A donor with 37 nuclei, in a field

An electron spin 1/2 has H = 500 Sᶻ + Σ A S·I (model values, MHz) with 1 × ⁷⁵As (I = 3/2, A = 60), 12 × ²⁹Si (I = 1/2, A = 2) and 24 × ²⁹Si (I = 1/2, A = 1). Bound the lowest energy E at M = Sᶻ + Σ Iᶻ = −12, 0 and 14.

Bounds are rounded outwards (lower ones down, upper ones up), and the pieces' minima and the coefficients in Hψ/ψ are rounded down. Gains and percentages come from the printed bounds.

A star of bonds has no sign problem, so by Perron–Frobenius each group's total spin K is maximal in the lowest state, K = (3/2, 6, 12). Give each a piece A S·K + βSᶻ − μm, with m = Sᶻ + Kᶻ. These sum to H − μM if Σβ = 500 + 2μ, and then E ≥ μM + the sum of their minima. Their lower Breit–Rabi levels are −A/4 − μm − ½√(A²(K+½)² + 2Aβm + β²), or AK/2 ± β/2 − μm in the stretched states m = ±(K+½). With μ = 0, β = (463, 24, 13) gives E ≥ −281.613 − 18.340 − 12.743 = −312.696 at every M.

Barta's bound is E ≥ min Hψ/ψ for any ψ > 0, with the off-diagonal elements made negative. View a group as 2K qubits with n up, and take ψ = Π zⁿ. To the diagonal energy, flip-flops add −Σ|A|z(2K − n)/2 with the electron up, and −Σ|A|n/(2z) with it down.

M = −12. The basis state Sᶻ = −1/2, Kᶻ = (3/2, −1, −12) gives E ≤ −(500 + 60×3/2 − 2×1 − 1×12)/2 = −288. With μ = −1 the minima are:
  A = 60, β = 415, at m = 1: −15 + 1 − ½√(120² + 49800 + 415²) ≥ −257.118
  A = 2, β = 60, at m = −1/2: −0.5 − 0.5 − ½√(13² − 120 + 60²) ≥ −31.204
  A = 1, β = 23, at m = −25/2 (stretched): 6 − 11.5 − 12.5 ≥ −18.000
So E ≥ −257.118 − 31.204 − 18.000 + 12 = −294.322. With z = (5.1, 3.2, 0.62), Hψ/ψ is at least:
  electron up, Σn = 7: −311.84 + 183n₁ + 4.2n₂ + 0.81n₃, least at (0, 0, 7): −306.17
  electron down, Σn = 8: −193 − 35.883n₁ − 1.313n₂ − 1.307n₃, least at (3, 5, 0): −307.214
So E ≥ −307.214 by Barta. Diagonalizing 56 states certifies [−292.9872, −292.9871], with ⟨Kᶻ⟩ ≈ (1.49, −1.00, −12.00).

M = 0. The basis state Sᶻ = −1/2, Kᶻ = (3/2, 6, −7) gives E ≤ −(500 + 60×3/2 + 2×6 − 1×7)/2 = −297.5. With μ = −0.56 the minima are:
  A = 60, β = 422.88, at m = 1: −15 + 0.56 − ½√(120² + 50745.6 + 422.88²) ≥ −261.409
  A = 2, β = 21, at m = 11/2: −0.5 + 3.08 − ½√(13² + 462 + 21²) ≥ −13.791
  A = 1, β = 55, at m = −13/2: −0.25 − 3.64 − ½√(12.5² − 715 + 55²) ≥ −28.721
So E ≥ −261.409 − 13.791 − 28.721 = −303.921. With z = (4.99, 4.99, 4.98), Hψ/ψ is at least:
  electron up, Σn = 19: −375.74 + 179.7n₁ + 5.99n₂ + 2.99n₃, least at (0, 0, 19): −318.93
  electron down, Σn = 20: −193 − 36.013n₁ − 1.201n₂ − 0.601n₃, least at (3, 12, 5): −318.456
So E ≥ −318.93 by Barta. Diagonalizing 104 states certifies [−302.3116, −302.3115], with ⟨Kᶻ⟩ ≈ (1.49, 5.99, −6.99).

M = 14. The basis state Sᶻ = −1/2, Kᶻ = (3/2, 6, 7) gives E ≤ −(500 + 60×3/2 + 2×6 + 1×7)/2 = −304.5. With μ = −0.4 the minima are:
  A = 60, β = 441, at m = 1: −15 + 0.4 − ½√(120² + 52920 + 441²) ≥ −270.433
  A = 2, β = 22, at m = 11/2: −0.5 + 2.2 − ½√(13² + 484 + 22²) ≥ −15.160
  A = 1, β = 36.2, at m = 17/2: −0.25 + 3.4 − ½√(12.5² + 615.4 + 36.2²) ≥ −19.665
So E ≥ −270.433 − 15.160 − 19.665 − 5.6 = −310.858. With z = (5.5, 13, 27), Hψ/ψ is at least:
  electron up, Σn = 33: −782 + 195n₁ + 14n₂ + 14n₃, least at (0, 12, 21): −320
  electron down, Σn = 34: −193 − 35.455n₁ − 1.077n₂ − 0.519n₃, least at (3, 12, 19): −322.15
So E ≥ −322.15 by Barta. Diagonalizing 40 states certifies [−309.2012, −309.2011], with ⟨Kᶻ⟩ ≈ (1.49, 6.00, 7.00).

Each bound's distance from the upper end of E's enclosure, relative to that end's gain below the basis state. The last two bounds optimize a log ψ that is quadratic in the n's:
M | gain | pieces | Barta | quadratic, lower | quadratic, upper
−12 | 4.9871 | 27% | 285% | −293.41 (8.5%) | −292.9869 (<0.01%)
0 | 4.8115 | 33% | 345% | −302.67 (7.5%) | −302.3115 (<0.01%)
14 | 4.7011 | 35% | 275% | −309.50 (6.4%) | −309.2011 (<0.01%)